Squares of spin sums for a Heisenberg magnet on a graph of six sites and nine bonds

Site i has spin sᵢ and spin vector Sᵢ (ħ = 1). Enclose the lowest eigenvalue E₀ of
  (a) H = 3S₁·S₂ + 3S₁·S₃ + 4S₁·S₄ + 3S₂·S₃ + 4S₂·S₄ + 4S₃·S₄ + 4S₄·S₅ + 4S₄·S₆ + 4S₅·S₆, with all spins 3/2
  (b) H = S₁·S₂ + S₁·S₃ + 4S₁·S₄ + S₂·S₃ + 4S₂·S₄ + 4S₃·S₄ + S₄·S₅ + S₄·S₆ + 4S₅·S₆, with all spins 2
  (c) H = 5S₁·S₂ + 5S₁·S₃ + 5S₁·S₄ + 5S₂·S₃ + 5S₂·S₄ + 5S₃·S₄ + 5S₄·S₅ + 5S₄·S₆ + S₅·S₆, with all spins 5/2

Bounds are rounded outwards (lower ones down, upper ones up). Percentages come from the rounded numbers as printed, and those for product states are rounded up.

(a) Each Sᵢ² is a number, so any diagonal may be added to the matrix of couplings. The diagonal (3, 3, 3, 19/2, 4, 4) makes it positive semidefinite:
  2H + 3S₁² + 3S₂² + 3S₃² + (19/2)S₄² + 4S₅² + 4S₆² = 4(S₄ + S₅ + S₆)² + (1/3)(3S₁ + 3S₂ + 3S₃ + 4S₄)² + (1/6)S₄².
So E₀ ≥ −[3·(15/4) + 3·(15/4) + 3·(15/4) + (19/2)·(15/4) + 4·(15/4) + 4·(15/4)]/2 = −795/16 = −49.6875. Not every square can vanish:
  (S₄ + S₅ + S₆)² ≥ 3/4, as its spin is at least 1/2.
  (3S₁ + 3S₂ + 3S₃ + 4S₄)² ≥ 15/4. With A = S₁ + S₂ + S₃ and B = S₄ it equals 12(A + B)² − 3A² + 4B², which is least when A + B, A and B have the spins 0, 3/2 and 3/2.
  S₄² ≥ 15/4, as its spin is at least 3/2.
This adds [4·(3/4) + (1/3)·(15/4) + (1/6)·(15/4)]/2, and E₀ ≥ −189/4 = −47.25.

For an upper bound, take coherent spins in a plane, with sites 1 to 6 at 0°, 0°, 150°, 210°, 330°, 90°. Each bond gives its coupling times sᵢsⱼ times a cosine. Leaving out any zeros, ⟨H⟩ = 27/4 + (27/4)·(−√3/2) + 9·(−√3/2) + (27/4)·(−√3/2) + 9·(−√3/2) + 9·(1/2) + 9·(−1/2) + 9·(−1/2) + 9·(−1/2) = −9/4 − 63√3/4 ≤ −29.5298. For classical vectors of lengths sᵢ the same identity gives H ≥ −477/16, so no product state is more than 1.0% deeper.

To do better, take the state with
  the singlets S₁·S₃ = S₂·S₄ = S₅·S₆ = −15/4
A bond between separate factors of the state gives ⟨Sᵢᶻ⟩⟨Sⱼᶻ⟩. This gives ⟨H⟩ = 3·(−15/4) + 4·(−15/4) + 4·(−15/4) = −165/4 = −41.25.

Hence −47.25 ≤ E₀ ≤ −41.25, a gap of 15% of the trial energy's depth below the spectrum's mean (at 0). Numerically (uncertified) E₀ ≈ −43.2500, so the lower bound has 67% of the slack.

(b) The diagonal (2, 2, 2, 25/2, 4, 4) makes the couplings positive semidefinite:
  2H + 2S₁² + 2S₂² + 2S₃² + (25/2)S₄² + 4S₅² + 4S₆² = (1/4)(S₄ + 4S₅ + 4S₆)² + (1/2)(2S₁ + S₂ + S₃ + 4S₄)² + (1/6)(3S₂ + S₃ + 4S₄)² + (4/3)(S₃ + S₄)² + (1/4)S₄².
So E₀ ≥ −[2·6 + 2·6 + 2·6 + (25/2)·6 + 4·6 + 4·6]/2 = −159/2 = −79.5. Also
  (S₄ + 4S₅ + 4S₆)² ≥ 6. With A = S₄ and B = S₅ + S₆ it equals 4(A + B)² − 3A² + 12B², which is least when the spins are 2, 2 and 0.
  S₄² ≥ 6, as its spin is at least 2.
This adds [(1/4)·6 + (1/4)·6]/2, and E₀ ≥ −78.

For an upper bound, take coherent spins in a plane, with sites 1 to 6 at 0°, 0°, 0°, 180°, 180°, 0°. Then ⟨H⟩ = 4 + 4 + 16·(−1) + 4 + 16·(−1) + 16·(−1) + 4 + 4·(−1) + 16·(−1) = −52. For classical vectors the same identity gives H ≥ −53, so no product state is more than 2.0% deeper.

To do better, take the state with
  S₄ and S₁ + S₂ + S₃ (spin 6) coupled to spin 4 up, with scalar product −14 and ⟨S₁ᶻ⟩ = ⟨S₂ᶻ⟩ = ⟨S₃ᶻ⟩ = 28/15, ⟨S₄ᶻ⟩ = −8/5
  the singlet S₅·S₆ = −6
In a group of sites at its largest spin p, Sᵢ acts as sᵢ/p times the group's spin, and an inner bond gives sᵢsⱼ. The moments follow from a rule: if spins p and q are coupled to total spin S with Sᶻ = S, the first has the mean z component [S(S+1) + p(p+1) − q(q+1)]/(2S + 2). This gives ⟨H⟩ = 4 + 4 + 4·(−14/3) + 4 + 4·(−14/3) + 4·(−14/3) + 4·(−6) = −68.

Hence −78 ≤ E₀ ≤ −68, a gap of 15% of the trial energy's depth below the spectrum's mean (at 0). Numerically E₀ ≈ −68.0000, so the lower bound has all of the slack.

(c) The diagonal (5, 5, 5, 15, 4, 4) makes the couplings positive semidefinite:
  2H + 5S₁² + 5S₂² + 5S₃² + 15S₄² + 4S₅² + 4S₆² = (1/4)(5S₄ + 4S₅ + S₆)² + (15/4)(S₄ + S₆)² + 5(S₁ + S₂ + S₃ + S₄)².
So E₀ ≥ −[5·(35/4) + 5·(35/4) + 5·(35/4) + 15·(35/4) + 4·(35/4) + 4·(35/4)]/2 = −665/4 = −166.25.

For an upper bound, take coherent spins in a plane, with sites 1 to 6 at 0°, 180°, 120°, 300°, 120°, 120°. Then ⟨H⟩ = (125/4)·(−1) + (125/4)·(−1/2) + (125/4)·(1/2) + (125/4)·(1/2) + (125/4)·(−1/2) + (125/4)·(−1) + (125/4)·(−1) + (125/4)·(−1) + 25/4 = −475/4 = −118.75. For classical vectors the same identity gives H ≥ −475/4, so this is a classical ground state.

To do better, take the state with
  S₄ and S₂ + S₅ + S₆ (spin 15/2) coupled to spin 5 up, with scalar product −85/4 and ⟨S₂ᶻ⟩ = ⟨S₅ᶻ⟩ = ⟨S₆ᶻ⟩ = 85/36, ⟨S₄ᶻ⟩ = −25/12
  the singlet S₁·S₃ = −35/4
This gives ⟨H⟩ = 5·(−35/4) + 5·(−85/12) + 5·(−85/12) + 5·(−85/12) + 25/4 = −575/4 = −143.75.

Hence −166.25 ≤ E₀ ≤ −143.75, a gap of 16% of the trial energy's depth below the spectrum's mean (at 0).